Lowest energy at 5 flux quanta per cell in a square lattice with plane group p4mm

A spinless charge in the infinite plane has H = (−i∇ − A)² + V, with

V = −1.5 C₁
C₁ = cos 2x cos y + cos x cos 2y

Lengths are in units of a/2π and energies of (2πħ/a)²/2m, for a square of side a. Reciprocal vectors G = (h, j) have integer entries, and |G|² = h² + j². The field B = curl A is uniform, and B times the cell's area is 2π × 5. Bound the bottom E₀ of the spectrum.

Bounds are rounded outwards (lower ones down, upper ones up) unless marked ≈, and the factors exp(−X/2) and √(1 − exp(−X)) below are rounded up. Percentages come from the printed numbers.

The cell's area is 4π², so B ≈ 0.7957747, and without V the Landau levels are (2n + 1)B. Term by term, V ≥ v = −(1.5×2) = −3. Hence E₀ ≥ B + v ≥ −2.205. By the diamagnetic inequality, E₀ is also at least its value with no field, which plane waves put above −0.235. To mix the two, let K = (−i∇ − A)² ≥ B and write H = 0.3K + (0.7K + V). The bracket is at least the bottom of −0.7∇² + V, which plane waves put above −0.376. So E₀ ≥ 0.3B − 0.376 ≥ −0.138, better than either.

Let P project on the lowest Landau level. It turns a wave exp(iG·r) into exp(−X/2) times a unitary, with X = |G|²/2B. These are the waves of V and V²:

wave | G² | sum of coefficients' sizes ≤ | X | exp(−X/2) ≤
C₁ | 5 | 2 | 3.142 | 0.208
C₂ = cos x cos y | 2 | 1 | 1.257 | 0.534
C₃ = cos 2x + cos 2y | 4 | 2 | 2.513 | 0.285
C₄ = cos 3x cos y + cos x cos 3y | 10 | 2 | 6.28 | 0.044
C₅ = cos 4x + cos 4y | 16 | 2 | 10.1 | 0.007
C₆ = cos 3x cos 3y | 18 | 1 | 11.3 | 0.004
C₇ = cos 4x cos 2y + cos 2x cos 4y | 20 | 2 | 12.6 | 0.002

So ‖PVP‖ ≤ 3×0.208 = 0.624. Each wave leaks out of the level with amplitude √(1 − exp(−X)), so the squared coupling to higher levels is at most (3×0.979)² ≤ 8.63. It's also at most ‖PV²P‖, and
V² = 1.125 + 1.125 C₂ + 0.5625 C₃ + 1.125 C₄ + 0.5625 C₅ + 1.125 C₆ + 0.5625 C₇
makes that at most 1.125 + 1.125×0.534 + 1.125×0.285 + 2.25×0.044 + 1.125×0.007 + 1.125×0.004 + 1.125×0.002 ≤ 2.16. The two blocks of H are at least B − 0.624 ≥ 0.1717 and 3B + v ≥ −0.6127. The 2×2 matrix with that diagonal and squared coupling 2.16 gives E₀ ≥ −1.742, which is no improvement. From above, the level's Gaussian state damps each wave by exp(−X). Centred at (0, 0)π, where C₁ ≈ 2.00, it gives E₀ ≤ 0.667.

The unitaries for (1, 0) and (0, 1) commute up to exp(±2πi × 1/5), so they reduce to 5×5 clock and shift matrices, times phases exp(iθ₁) and exp(iθ₂). Now let P keep N levels. At each θ, Ritz's method gives an upper bound. Any E < (2N + 1)B + v is a lower one if no eigenvalue falls below it on subtracting [PV²P − (PVP)²]/[(2N + 1)B + v − E] (Schur). The best state's energy is stationary in θ, so a grid of half-spacing δ misses it by at most ½Σ|V(G)|(|h| + |j|)²δ² ≈ 13.5δ², an allowance that the lower bounds include.

N | (2N + 1)B + v | E₀ ≥ | E₀ ≤ | width/(B − E₀) | allowance for θ | time
1 | −0.61 | −1.385 | 0.388 | 293% | 0.016 | 0.2 s
2 | 0.98 | −0.529 | 0.388 | 152% | 0.016 | 0.2 s
4 | 4.16 | 0.082 | 0.269 | 31% | 0.0018 | 1.6 s
8 | 10.53 | 0.1885 | 0.1945 | 0.99% | 2.3×10⁻⁵ | 11 s
20 | 29.63 | 0.190821 | 0.190856 | 0.0058% | 2.3×10⁻⁵ | 44 s

So 0.190821 ≤ E₀ ≤ 0.190856, and the lattice lowers the energy by between 0.604918 and 0.604954. The lowest level's upper bound alone finds 67% of the proved 0.604918. At other fields:

flux quanta | B | E₀ | B − E₀
0 | 0 | [−0.235, −0.234] | [0.234, 0.235]
3 | 0.4775 | [0.033, 0.035] | [0.442, 0.445]
5 | 0.7957747 | [0.190821, 0.190856] | [0.604918, 0.604954]
10 | 1.5915 | [0.591, 0.592] | [0.999, 1.001]